Quantum free energy of scalar vibrations on a two-dimensional net with coordination 3, 4 and 5 at T = 1/2

The infinite net has sites A to E in each cell (r₁,r₂). The bonds are A–A(0,1), A–B, A–D, A–D(0,−1), B–B(0,1), B–E, B–E(0,−1), C–C(0,1), C–D, C–E(−1,0), D–D(0,1) and their translates, where a bare letter means cell 0. Each site has one displacement u, with mass 1 on A, B, C, D and 4 on E. Bonds have energy ½κ(u − u′)², with κ = 1 on every bond. With ħ and Boltzmann's constant 1, bound W, the excess of the quantum over the classical free energy per mode.

Bounds are rounded outwards (lower ones down, upper ones up), and the gaps between them come from the printed numbers.

W is the mean of g = T ln(sinh y/y), y = √x, over the eigenvalues x = ω² of D, the matrix of force constants with each row divided by the mass of its site. As a sum of T ln(1 + x/ν²) over Matsubara frequencies ν, g(x) has derivatives of alternating sign. The largest absolute row sum of D is 10, so x ≤ 10.

Each of the two sites A and D has five springs to mass 1, so Dᵢᵢ = 5 and (D²)ᵢᵢ = 5² + 5×1 = 30.
Site B has two springs to mass 4 and three springs to mass 1, so Dᵢᵢ = 5 and (D²)ᵢᵢ = 5² + 2×1/4 + 3×1 = 57/2.
Site C has one spring to mass 4 and three springs to mass 1, so Dᵢᵢ = 4 and (D²)ᵢᵢ = 4² + 1/4 + 3×1 = 77/4.
Site E has three springs to mass 1, so Dᵢᵢ = 3/4 and (D²)ᵢᵢ = (3/4)² + 3×1/4 = 21/16.

For k = 0, 1, …, the moments mₖ = ⟨xᵏ⟩ begin 1, 79/20, 349/16, 42823/320, 1112673/1280, 30069399/5120. The means of (10 − x)xᵏ begin 121/20, 283/16, 26977/320, 600247/1280, 14437521/5120.

A Gauss, Radau or Lobatto rule replaces the spectrum by a few weighted nodes with the same moments up to order K, fixing none, one or both ends of x's range as nodes. The others are the roots of a polynomial that is orthogonal under the weight which vanishes at those ends. The rule integrates a Hermite interpolant of g, whose remainder has one sign, so rules with a node at 0 give lower bounds and the others upper bounds.
K = 1: Lobatto gives (121/200) g(0) + (79/200) g(10), so W ≥ 0.259.
   Gauss gives g(79/20), so W ≤ 0.295.
K = 2: Radau gives 0.2847 g(0) + 0.7153 g(1745/316), so W ≥ 0.2837.
   Radau gives 0.85495 g(1415/484) + 0.14505 g(10) ≈ 0.19109 + 0.09545, so W ≤ 0.2866.
K = 3: Lobatto gives 0.2339 g(0) + 0.70904961 g(4.7662544) + 0.0570489 g(10) ≈ 0 + 0.246916 + 0.037539, so W ≥ 0.28445.
   Gauss, from the roots of 1656x² − 12710x + 14083, gives 0.47746 g(1.3430) + 0.52254 g(6.3321) ≈ 0.05123 + 0.23354, so W ≤ 0.28477.
K = 4: Radau, from the roots of 168996x² − 1646879x + 3368908, gives 0.1632 g(0) + 0.450952 g(2.92144) + 0.3858016 g(6.823639) ≈ 0 + 0.1007256 + 0.1839247, so W ≥ 0.284650.
   Radau, from the roots of 630996x² − 4307179x + 3799718, gives 0.4073146 g(1.04091) + 0.5696045 g(5.78509) + 0.02308092 g(10) ≈ 0.034181 + 0.235319 + 0.015188, so W ≤ 0.284688.
K = 5: Lobatto, from the roots of x² − 8.7099985x + 15.001392, gives 0.1400 g(0) + 0.3887443 g(2.363862) + 0.4601691 g(6.346136) + 0.01107662 g(10) ≈ 0 + 0.0713148 + 0.2060586 + 0.0072887, so W ≥ 0.284662.
   Gauss, from the roots of 21998448x³ − 269610972x² + 862466254x − 469725935, gives 0.310164 g(0.681902) + 0.4308715 g(4.311888) + 0.2589642 g(7.262119) ≈ 0.0172410 + 0.1371963 + 0.1302299, so W ≤ 0.284668.

Gaps are relative to the last row's midpoint, W ≈ 0.285.
K | W ≥ | W ≤ | gap/W
6 | 0.28466572 | 0.28466627 | 0.00019%
7 | 0.284665897 | 0.284665977 | 2.8×10⁻⁵%
These rules and 20 exact moments took 0.08 s. The Wigner–Kirkwood series begins with about 0.3292 − 0.06059 + 0.02360 − 0.01150 ≈ 0.2807. At K = 6, knowing only x ≤ 20 gives W ≤ 0.28466657, and having no ceiling W ≤ 0.28466719, which multiply the gap by 1.5 and 2.7.

Doubling the mass of every B changes the moments to 1, 69/20, 1397/80, 32619/320, 819569/1280, …, and K = 7 then gives 0.251383245 ≤ W′ ≤ 0.251383316. The reduced isotopic partition-function ratio r per B has ln r = 5(W − W′)/T, so 0.3328258 ≤ ln r ≤ 0.3328274, where Bigeleisen and Mayer's first-order formula gives 0.417.